Ground-state bootstrap of an anharmonic well in a magnetic field

A spinless particle of unit mass and charge moves in ℝ³, with ħ = 1, in a uniform field B = 2 along z. H = ½(p − A)² + V, with A = ½B(−y, x, 0) and
  V = −0.5(x² + y² + z²) + 0.5(x² + y² + z²)² + 0.25x.
Bound the ground energy E₀ on both sides.

Bounds, including those on V and trial energies, are rounded outwards (lower ones down, upper ones up). Widths, growth factors and percentages come from the printed numbers, and keep two significant digits.

Expanded,
  H = 0.5p_x² + 0.5p_y² + 0.5p_z² − xp_y + yp_x + 0.5x⁴ + x²y² + x²z² + 0.5y⁴ + y²z² + 0.5z⁴ − 0.5z² + 0.25x.
Means are averaged over the symmetries z → −z; y → −y with complex conjugation. The equations of motion are
  i[H, x] = p_x + y
  i[H, y] = p_y − x
  i[H, z] = p_z
  i[H, p_x] = p_y − 2x³ − 2xy² − 2xz² − 0.25
  i[H, p_y] = −p_x − 2x²y − 2y³ − 2yz²
  i[H, p_z] = −2x²z − 2y²z − 2z³ + z
and stationarity gives
  O = y: ⟨p_y⟩ − ⟨x⟩ = 0
  O = p_x: ⟨p_y⟩ − 2⟨x³⟩ − 2⟨xy²⟩ − 2⟨xz²⟩ − 0.25 = 0
  O = xy: ⟨xp_y⟩ + ⟨yp_x⟩ − ⟨x²⟩ + ⟨y²⟩ = 0
  O = xp_x: ⟨p_x²⟩ + ⟨xp_y⟩ + ⟨yp_x⟩ − 2⟨x⁴⟩ − 2⟨x²y²⟩ − 2⟨x²z²⟩ − 0.25⟨x⟩ = 0
  O = yp_y: ⟨p_y²⟩ − ⟨xp_y⟩ − ⟨yp_x⟩ − 2⟨x²y²⟩ − 2⟨y⁴⟩ − 2⟨y²z²⟩ = 0
No operator lowers the ground energy, so ⟨O†[H, O]⟩ ≥ 0:
  O = x − iy: −⟨xp_y⟩ + ⟨yp_x⟩ + ⟨x²⟩ + ⟨y²⟩ + 1 ≥ 0
  O = p_x + ip_y: −⟨p_x²⟩ − ⟨p_y²⟩ + 2⟨x³p_y⟩ − 2⟨x²yp_x⟩ + 2⟨xy²p_y⟩ + 2⟨xz²p_y⟩ − 2⟨y³p_x⟩ − 2⟨yz²p_x⟩ + 0.25⟨p_y⟩ + 4⟨x²⟩ + 4⟨y²⟩ + 2⟨z²⟩ ≥ 0
  O = p_x − ip_y: ⟨p_x²⟩ + ⟨p_y²⟩ − 2⟨x³p_y⟩ + 2⟨x²yp_x⟩ − 2⟨xy²p_y⟩ − 2⟨xz²p_y⟩ + 2⟨y³p_x⟩ + 2⟨yz²p_x⟩ − 0.25⟨p_y⟩ + 4⟨x²⟩ + 4⟨y²⟩ + 2⟨z²⟩ ≥ 0
  O = p_x − ix: −⟨p_x²⟩ + ⟨xp_y⟩ − ⟨yp_x⟩ − 2⟨x⁴⟩ − 2⟨x²y²⟩ − 2⟨x²z²⟩ + 3⟨x²⟩ + ⟨y²⟩ + ⟨z²⟩ − 0.25⟨x⟩ + 0.5 ≥ 0
  O = p_z − iz: −⟨p_z²⟩ − 2⟨x²z²⟩ − 2⟨y²z²⟩ − 2⟨z⁴⟩ + ⟨x²⟩ + ⟨y²⟩ + 4⟨z²⟩ ≥ 0
Products of x and p are Weyl-ordered.

The lowest Landau level and V ≥ −0.316, which a sum of squares proves, give E₀ ≥ 0.684. With mixed moments, H equals 1.39 + Σ v†Gv, where the positive pivots of G's Gaussian elimination show that it is a sum of squares:
  v = (p_y, ip_x, x² + y² + z², iy, x, 1), G = [0.5, −0.332, 0, −0.748, −0.5, 0; −0.332, 0.5, −0.064, 0.5, 0.742, 0.112; 0, −0.064, 0.5, −0.001, 0, −0.563; −0.748, 0.5, −0.001, 1.126, 0.753, 0.001; −0.5, 0.742, 0, 0.753, 1.126, 0.061; 0, 0.112, −0.563, 0.001, 0.061, 0.657], pivots ≈ 0.50, 0.28, 0.49, 0.0070, 0.0065, 0.017
    v†Gv = 0.5p_x² + 0.5p_y² − xp_y + yp_x + 0.5x⁴ + x²y² + x²z² + 0.5y⁴ + y²z² + 0.5z⁴ − 1.126z² + 0.25x − 0.833
  v = (ip_z, z), G = [0.5, 0.557; 0.557, 0.626], pivots ≈ 0.50, 0.0055
    v†Gv = 0.5p_z² + 0.626z² − 0.557
So E₀ ≥ 1.39.

By themselves, squares O†O with O above weight 2 add nothing, since their leading terms can't cancel. They count in the rows that impose both ⟨O†O⟩ ≥ 0 and ⟨O†[H, O]⟩ ≥ 0. The weights are 1 for x, y and z and 2 for each momentum. The table has the least and greatest ⟨H⟩ that the constraints allow, for all O up to a weight, from exactly checked semidefinite duals. The width between them is relative to E₀ − min V ≈ 2.04.

constraints | free moments | lower | upper | width | seconds
squares only | 24 | 1.41 | none | — | 0.03
both, weight 2 | 21 | 1.41 | 2.13 | 0.35 | 0.07
both, weight 3 | 59 | 1.7167 | 1.763 | 0.023 | 0.4
both, weight 4 | 126 | 1.7196814 | 1.719777 | 4.7×10⁻⁵ | 4
both, weight 5 | 255 | 1.71968457 | 1.71968459 | 9.8×10⁻⁹ | 53

A trial state with 24 oscillator states a mode gives E₀ ≤ 1.71968458. With constraints left out at weight 4, each bound's distance from the opposite end of the best interval, [1.71968457, 1.71968458], grows by the factor in brackets:

restriction | lower | upper
momenta appear in no product | 1.693 (×8400) | 2.12 (×4300)
no product of two momenta | 1.71958 (×33) | 1.71998 (×3.2)
no O above weight 2 mixes variables | 1.689 (×9600) | 1.84 (×1300)
⟨O†[H, O]⟩ ≥ 0 only to weight 3, stationarity kept | 1.7169 (×880) | 1.763 (×470)
⟨O†O⟩ only to weight 3 | 1.71945 (×74) | 1.7234 (×40)

With ⟨H⟩ at most the trial state's energy, the constraints bound other means, beside uncertified values.

mean of | certified at weight 4 | an optimum with squares only
L = xp_y − yp_x | [0.01865, 0.01867] | 0.0095
x² + y² | [0.60796, 0.60800] | 0.67
x | [−0.13607, −0.13603] | −0.098
x² − y² | [0.01547, 0.01550] | 0.0045
(x² + y²)² | [0.69007, 0.69012] | 0.59

The trial states (x + iy)ᵐ exp(−(x² + y²)/4v − z²/1.32) have energies
  m = 0: 0.25/v + 248911/660000 + 0.66v + 4v² ≤ 1.768 at v = 0.29
  m = 1: 0.5/v − 411089/660000 + 1.32v + 12v² ≤ 2.455 at v = 0.26
At B = 0, weight 4 and a trial state put the ground energy in [1.402312, 1.402316], so the diamagnetic shift is in [0.31736857, 0.31737258]. Keeping the zero-field state adds B²⟨x² + y²⟩/8 ≈ 0.3501, which is 10% above the shift's upper bound. In other fields, at weight 4:

B | E₀ | ⟨xp_y − yp_x⟩
1 | [1.48630, 1.48648] | [0.0076, 0.0078]
3 | [2.060255, 2.060309] | [0.0366, 0.0367]
4 | [2.466439, 2.466485] | [0.0660, 0.0661]